7 to 30 fermions held together by a Gaussian well in two dimensions

N identical fermions move in the two-dimensional continuum at zero total momentum, with H = Σpᵢ²/2m + Σv(rᵢⱼ) over all pairs and v(r) = −20 exp(−r²). Units are ħ = m = 1. They have three spin states. Bound the bottom E of the spectrum when these hold 3 + 3 + 1, 3 + 3 + 2, 10 + 6 + 1 or 17 + 11 + 2 particles.

Bounds are rounded outwards (lower ones down, upper ones up), with each boson energy in the summary rounded up. Gaps come from the printed numbers.

Pairs. At zero total momentum H is the sum over pairs of ap² + v with a = 2/N (Hall–Post), so an even pair is above that operator's lowest even level, and an odd pair above its lowest odd one (0 if there is none). Even pairs outnumber odd ones by at most Σ(column − row) over the Young diagram whose columns are the spin populations.
Stars. H is also half the sum, over each choice of a central particle, of the others moving independently around it in ap² + v with a = 1/(N − 1) (Lévy-Leblond). They must fill its levels by Pauli's rule. Let Fₙ be the sum of the lowest n states; labels such as 1p count the levels within a partial wave. A spin state with n particles then contributes [(N − n)Fₙ + nFₙ₋₁]/2.
Upper bounds come from determinants of oscillator orbitals, the lowest being exp(−r²/2s), filled in the order x, y, xx, xy, …. With Q quanta, their internal kinetic energy is (Q + (N − 1))/2s, and their potential energy is a sum of Talmi integrals Iₖ, the means of v in the densities r²ᵏ exp(−r²/2s). As v is concave in r², any tangent α + λr² lies above it, and that solvable problem bounds E from the same side (envelope theory).

N = 3 + 3 + 1. At a = 2/7 the even and odd levels are at least −15.51 and −11.33. The diagram gives −1, so at least 11 of the 21 pairs are odd, and E ≥ 10 × (−15.51) + 11 × (−11.33) ≥ −279.8. At a = 1/6 the lowest states are at or above −16.52 (1s) and −13.22 (1p ×2), so E ≥ 4 F₃ + 3 F₂ + 3 F₁ = 4 × (−42.96) + 3 × (−29.74) + 3 × (−16.52) ≥ −310.7. The determinant has Q = 4 and ⟨H⟩ = 5/s + 9I₀ + 10I₁ + 2I₂. At s = 0.0727, I₀, I₁, … ≈ −17.46, −15.24, −13.31, so ⟨H⟩ ≈ 68.8 − 336.2 and E ≤ −267.4. The tangent at r = 0.472 has α ≈ −19.572 and λ ≈ 16.006, so E ≤ 21α + 10√(14λ) ≤ −261.3.

N = 3 + 3 + 2. At a = 1/4 the even and odd levels are at least −15.79 and −11.84. The diagram gives 0, so at least 14 of the 28 pairs are odd, and E ≥ 14 × (−15.79) + 14 × (−11.84) ≥ −386.9. At a = 1/7 the lowest states are at or above −16.77 (1s) and −13.68 (1p ×2), so E ≥ 5 F₃ + 6 F₂ + F₁ = 5 × (−44.13) + 6 × (−30.45) + 1 × (−16.77) ≥ −420.2. The determinant has Q = 5 and ⟨H⟩ = 6/s + 12I₀ + 12I₁ + 4I₂. At s = 0.0675, I₀, I₁, … ≈ −17.621, −15.525, −13.679, so ⟨H⟩ ≈ 88.89 − 452.47 and E ≤ −363.5. The tangent at r = 0.462 has α ≈ −19.604 and λ ≈ 16.156, so E ≤ 28α + 12√(16λ) ≤ −355.9.

N = 10 + 6 + 1. At a = 2/17 the even and odd levels are at least −17.06 and −14.23. The diagram gives −52, so at least 94 of the 136 pairs are odd, and E ≥ 42 × (−17.06) + 94 × (−14.23) ≥ −2055. At a = 1/16 the lowest states are at or above −17.83 (1s), −15.72 (1p ×2), −13.75 (2s), −13.68 (1d ×2), −11.84 (2p ×2) and −11.71 (1f ×2), so E ≥ 3.5 F₁₀ + 5 F₉ + 5.5 F₆ + 3 F₅ + 8 F₁ = 3.5 × (−137.48) + 5 × (−125.77) + 5.5 × (−90.38) + 3 × (−76.70) + 8 × (−17.83) ≥ −1980. The determinant has Q = 28 and ⟨H⟩ = 22/s + 27I₀ + 79I₁ − 53I₂ + 107I₃ − 64I₄ + 40I₅. At s = 0.0473, I₀, I₁, … ≈ −18.272, −16.692, −15.250, −13.932, −12.728, −11.628, so ⟨H⟩ ≈ 465.1 − 2145.0 and E ≤ −1679. The tangent at r = 0.487 has α ≈ −19.52 and λ ≈ 15.78, so E ≤ 136α + 44√(34λ) ≤ −1635.

N = 17 + 11 + 2. At a = 1/15 the even and odd levels are at least −17.76 and −15.59. The diagram gives −177, so at least 306 of the 435 pairs are odd, and E ≥ 129 × (−17.76) + 306 × (−15.59) ≥ −7062. At a = 1/29 the lowest states are at or above −18.38 (1s), −16.79 (1p ×2), −15.27 (2s), −15.23 (1d ×2), −13.79 (2p ×2), −13.72 (1f ×2), −12.38 (3s), −12.34 (2d ×2), −12.24 (1g ×2) and −11.01 (3p ×2), so E ≥ 6.5 F₁₇ + 8.5 F₁₆ + 9.5 F₁₁ + 5.5 F₁₀ + 14 F₂ + F₁ = 6.5 × (−236.27) + 8.5 × (−225.26) + 9.5 × (−165.09) + 5.5 × (−152.71) + 14 × (−35.17) + 1 × (−18.38) ≥ −6370. The determinant has Q = 75 and ⟨H⟩ = 52/s + ⟨V⟩. At s = 0.0356, ⟨H⟩ ≈ 1461 − 6894 and E ≤ −5433. The tangent at r = 0.482 has α ≈ −19.537 and λ ≈ 15.854, so E ≤ 435α + 104√(60λ) ≤ −5291.

Summary. The first bound puts every pair in the even level. The gap is between the best lower bound and the upper one, relative to the size of the lower bound.
N | no Pauli rule | parity | stars | upper bound | gap
3 + 3 + 1 | −325.8 | −279.8 | −310.7 | −267.4 | 4.4% (parity)
3 + 3 + 2 | −442.2 | −386.9 | −420.2 | −363.5 | 6.0% (parity)
10 + 6 + 1 | −2321 | −2055 | −1980 | −1679 | 15% (stars)
17 + 11 + 2 | −7726 | −7062 | −6370 | −5433 | 15% (stars)
Subtracting the energy of a Gaussian state of as many bosons proves that antisymmetry costs at least −279.8 + 325.6 = 45.8 for N = 7, −386.9 + 441.7 = 54.8 for N = 8, −1980 + 2318 = 338 for N = 17 and −6370 + 7724 = 1354 for N = 30.